Density-matrix bounds for BCl⁻ as its bond stretches, (9e, 7o)

The bond length is set to r = 1.6, 1.92, 2.3, 2.8, 3.3 and 3.8 Å. At each point H is the Coulomb Hamiltonian of 9 electrons in the 7 natural orbitals of a ²B₂ CASSCF/def2-TZVP solution, with 7 inner orbitals (5 a₁, 1 b₁, 1 b₂) kept full. This finite model is defined by its integrals in double precision, and its lower bounds say nothing about the continuum.

Orbitals at 1.92 Å (C2v labels; main atomic weights):
1 (b₂), 2 (b₁): Cl 3pπ
3 (a₁): σ; Cl 3p 77%, B 2p 13%
4 (a₁): σ on B; B 2s 78%, B 2p 17%
5 (b₂), 6 (b₁): B 2pπ
7 (a₁): σ*; B 2p 48%, Cl 3p 19%, non-valence 20%

E(r) is H's lowest doublet eigenvalue, in millihartree (mEh) from −484.122 hartree. The correlation energy will mean its depth below Φ, the high-spin determinant of these orbitals with most weight in that state. How do the lower bounds hold up along this path, and what do they prove about its shape?

Energy bounds are rounded outwards (lower ones down, upper ones up). The gaps and percentages that follow come from the printed numbers, and are rounded up where marked ≤.

⟨H⟩ is linear in the one- and two-electron density matrices (the moments), so its minimum under conditions that every state obeys is a lower bound, here certified in interval arithmetic. The minimizing moments are called the optimum. With annihilators a, occupations n = a†a and their total N, ⟨B†B⟩ ≥ 0 for any linear combination B of monomials aa (D), a†a† (Q) or a†a (G). For aaa (T1) or a†aa (T2), the three-electron terms cancel in ⟨B†B + BB†⟩ ≥ 0. With S_z = S = 1/2, the sum rules are ⟨X(N↑ − 5)⟩ = ⟨X(N↓ − 4)⟩ = ⟨XS₊⟩ = 0 for X = 1 or a†a.

Full CI gives the trial state Ψ (²B₂), which is numerically exact, so the gaps below are the lower bounds' own slack.
r | natural occupations | weight of Φ | correlation energy | E ≤
1.6 Å | 2.00 1.99 1.98 1.94 1.00 0.07 0.02 | 0.96 | 35.2 | −4.598
1.92 Å | 2.00 1.99 1.98 1.92 1.00 0.08 0.02 | 0.95 | 36.2 | −35.868
2.3 Å | 2.00 2.00 1.99 1.91 1.00 0.07 0.04 | 0.94 | 35.1 | −29.080
2.8 Å | 2.00 2.00 2.00 1.90 1.00 0.06 0.04 | 0.94 | 34.5 | −17.139
3.3 Å | 2.00 2.00 2.00 1.89 1.00 0.06 0.05 | 0.94 | 34.8 | −9.713
3.8 Å | 2.00 2.00 2.00 1.89 1.00 0.06 0.05 | 0.94 | 35.1 | −5.139

Lower bounds, with each gap as a share of the correlation energy:
r | DQ | DQG | DQG+T1 | DQG+T1+T2
1.6 Å | −65.8 (174%) | −6.95 (6.7%) | −5.706 (3.1%) | −4.657 (0.17%)
1.92 Å | −81.5 (126%) | −38.22 (6.5%) | −36.745 (2.4%) | −35.905 (0.10%)
2.3 Å | −49.7 (59%) | −31.22 (6.1%) | −29.446 (1.0%) | −29.090 (0.028%)
2.8 Å | −35.09 (52%) | −17.968 (2.4%) | −17.201 (0.18%) | −17.141 (≤ 0.0058%)
3.3 Å | −30.6 (60%) | −10.155 (1.3%) | −9.723 (0.029%) | −9.715 (≤ 0.0058%)
3.8 Å | −28.2 (66%) | −5.460 (0.91%) | −5.141 (≤ 0.0057%) | −5.140 (≤ 0.0029%)
mean seconds | 0.2 | 0.4 | 0.8 | 4.9

Next is the DQG optimum, uncertified. An eigenvalue is the least value of a condition's mean square over B with coefficients of norm 1 (– if above −10⁻⁵).
r | DQG gap | largest difference from Ψ's occupations | T1 eigenvalue | T2 eigenvalue | gap closed by T1
1.6 Å | 2.352 | 0.0043 | −0.0036 | −0.0046 | 53%
1.92 Å | 2.352 | 0.0065 | −0.0040 | −0.0060 | 63%
2.3 Å | 2.14 | 0.013 | −0.0076 | −0.011 | 83%
2.8 Å | 0.829 | 0.0068 | −0.0029 | −0.0044 | 93%
3.3 Å | 0.442 | 0.0064 | −0.0025 | −0.0044 | 98%
3.8 Å | 0.321 | 0.0068 | −0.0024 | −0.0042 | 99.4%

At 1.6 Å, where the DQG gap is largest in mEh, Ψ has the leading weights |2222100⟩ 0.955, |2220120⟩ 0.031, |2202102⟩ 0.0047 (digits are occupations of that point's natural orbitals, in order). The DQG optimum violates T2, for example on orbitals 1, 2 [Cl 3pπ], 4 [σ on B] and 5, 6 [B 2pπ]. Take B₁ = a†₄↑a₆↑a₅↓, B₂ = a†₆↓a₅↓a₄↓ and B₃ = a†₂↓a₄↓a₁↓, with {B₁†, B₃} = 0 (braces are anticommutators).
rounded mean of | Ψ | DQG
{B₁†, B₁} = (1−n₄↑)n₅↓n₆↑ + n₄↑(1−n₅↓)(1−n₆↑) = n₄↑ − n₄↑n₅↓ − n₄↑n₆↑ + n₅↓n₆↑ | 0.9627 | 0.9625
{B₂†, B₂} = n₄↓n₅↓(1−n₆↓) + (1−n₄↓)(1−n₅↓)n₆↓ | 0.0336 | 0.0306
{B₃†, B₃} = n₁↓(1−n₂↓)n₄↓ + (1−n₁↓)n₂↓(1−n₄↓) | 0.0032 | 0.0032
{B₁†, B₂} = −[n₅↓ + (1−n₅↓)]a†₆↑a†₆↓a₄↓a₄↑ = −a†₆↑a†₆↓a₄↓a₄↑ | 0.1722 | 0.1723
{B₂†, B₃} = −[n₄↓ + (1−n₄↓)]a†₂↓a†₅↓a₆↓a₁↓ = −a†₂↓a†₅↓a₆↓a₁↓ | 0.0025 | 0.0032
For B = B₁ − 5B₂ + 3B₃, the last column gives ⟨B†B + BB†⟩ = 0.9625 + 25×0.0306 + 9×0.0032 − 10×0.1723 − 30×0.0032 = −0.0627, against 0.0345 in Ψ. Alone, this 3×3 block gives E ≥ −6.90, closing 2.1% of the gap.

That optimum also violates T1, for example on orbitals 4 [σ on B] and 5, 6 [B 2pπ]. Take B₁ = a₆↓a₆↑a₅↓ and B₂ = a₅↓a₄↓a₄↑.
rounded mean of | Ψ | DQG
{B₁†, B₁} = n₅↓n₆↑n₆↓ + (1−n₅↓)(1−n₆↑)(1−n₆↓) = 1 − n₅↓ − n₆↑ − n₆↓ + n₅↓n₆↑ + n₅↓n₆↓ + n₆↑n₆↓ | 0.9612 | 0.9607
{B₂†, B₂} = n₄↑n₄↓n₅↓ + (1−n₄↑)(1−n₄↓)(1−n₅↓) | 0.0339 | 0.0294
{B₁†, B₂} = [n₅↓ + (1−n₅↓)]a†₆↑a†₆↓a₄↓a₄↑ = a†₆↑a†₆↓a₄↓a₄↑ | −0.1722 | −0.1723
In the last column the cross term's size exceeds the Cauchy–Schwarz limit √(0.9607×0.0294) = 0.1681. For B = B₁ + 5B₂, ⟨B†B + BB†⟩ = 0.9607 + 25×0.0294 − 10×0.1723 = −0.0273, against 0.0867 in Ψ. Alone, this 2×2 block gains next to nothing.

At 1.92 Å, Ψ has the leading weights |2222100⟩ 0.949, |2220120⟩ 0.035, |2202102⟩ 0.0065. The DQG optimum violates T1, for example on orbitals 4 [σ on B], 6 [B 2pπ] and 7 [σ*]. Take B₁ = a₇↓a₇↑a₄↑ and B₂ = a₆↓a₆↑a₄↑.
rounded mean of | Ψ | DQG
{B₁†, B₁} = n₄↑n₇↑n₇↓ + (1−n₄↑)(1−n₇↑)(1−n₇↓) = 1 − n₄↑ − n₇↑ − n₇↓ + n₄↑n₇↑ + n₄↑n₇↓ + n₇↑n₇↓ | 0.0428 | 0.0425
{B₂†, B₂} = n₄↑n₆↑n₆↓ + (1−n₄↑)(1−n₆↑)(1−n₆↓) | 0.0017 | 0.0004
{B₁†, B₂} = [n₄↑ + (1−n₄↑)]a†₇↑a†₇↓a₆↓a₆↑ = a†₇↑a†₇↓a₆↓a₆↑ | 0.0057 | 0.0096
In the last column the cross term's size exceeds the Cauchy–Schwarz limit √(0.0425×0.0004) = 0.0041. For B = B₁ − 3B₂, ⟨B†B + BB†⟩ = 0.0425 + 9×0.0004 − 6×0.0096 = −0.0115, against 0.0239 in Ψ. Alone, this 2×2 block gives E ≥ −38.13, closing 3.8% of the gap.

That optimum also violates T2, for example on orbitals 3 [σ], 4 [σ on B] and 7 [σ*]. Take B₁ = a†₇↑a₄↓a₃↓ and B₂ = a†₄↑a₇↓a₃↓.
rounded mean of | Ψ | DQG
{B₁†, B₁} = n₃↓n₄↓(1−n₇↑) + (1−n₃↓)(1−n₄↓)n₇↑ = n₇↑ + n₃↓n₄↓ − n₃↓n₇↑ − n₄↓n₇↑ | 0.9495 | 0.9525
{B₂†, B₂} = n₃↓(1−n₄↑)n₇↓ + (1−n₃↓)n₄↑(1−n₇↓) | 0.0013 | 0.0006
{B₁†, B₂} = −[n₃↓ + (1−n₃↓)]a†₄↑a†₄↓a₇↓a₇↑ = −a†₄↑a†₄↓a₇↓a₇↑ | 0.0277 | 0.0415
In the last column the cross term's size exceeds the Cauchy–Schwarz limit √(0.9525×0.0006) = 0.0239. For B = B₁ − 16B₂, ⟨B†B + BB†⟩ = 0.9525 + 256×0.0006 − 32×0.0415 = −0.2219, against 0.3959 in Ψ. Alone, this 2×2 block gives E ≥ −38.20, closing 0.9% of the gap.

At 3.8 Å, Ψ has the leading weights |2222100⟩ 0.942, |2220120⟩ 0.029, |2220102⟩ 0.021. The DQG optimum violates T1, for example on orbitals 4 [B 2sσ], 6 [B 2pπ] and 7 [B 2pσ]. Take B₁ = a₇↓a₆↓a₆↑ and B₂ = a₇↓a₄↓a₄↑.
rounded mean of | Ψ | DQG
{B₁†, B₁} = n₆↑n₆↓n₇↓ + (1−n₆↑)(1−n₆↓)(1−n₇↓) = 1 − n₆↑ − n₆↓ − n₇↓ + n₆↑n₆↓ + n₆↑n₇↓ + n₆↓n₇↓ | 0.9488 | 0.9436
{B₂†, B₂} = n₄↑n₄↓n₇↓ + (1−n₄↑)(1−n₄↓)(1−n₇↓) | 0.0286 | 0.0272
{B₁†, B₂} = [n₇↓ + (1−n₇↓)]a†₆↑a†₆↓a₄↓a₄↑ = a†₆↑a†₆↓a₄↓a₄↑ | −0.1640 | −0.1665
In the last column the cross term's size exceeds the Cauchy–Schwarz limit √(0.9436×0.0272) = 0.1602. For B = B₁ + 5B₂, ⟨B†B + BB†⟩ = 0.9436 + 25×0.0272 − 10×0.1665 = −0.0414, against 0.0238 in Ψ. Alone, this 2×2 block, the better of two tried, gives E ≥ −5.202, closing 80% of the gap.

One point's lower bound and another's upper bound enclose E(3.8 Å) − E(1.92 Å), which the trial energies put at 30.729.
conditions | at least | at most | width over that
DQG | −5.460 − (−35.868) = 30.408 | −5.139 − (−38.22) = 33.081 | 8.7%
DQG+T1 | −5.141 − (−35.868) = 30.727 | −5.139 − (−36.745) = 31.606 | 2.9%
DQG+T1+T2 | −5.140 − (−35.868) = 30.728 | −5.139 − (−35.905) = 30.766 | 0.12%
DQG proves that 1.92 Å is the lowest of these points in this orbital space, whereas DQ cannot rule out 1.6 Å or 2.3 Å.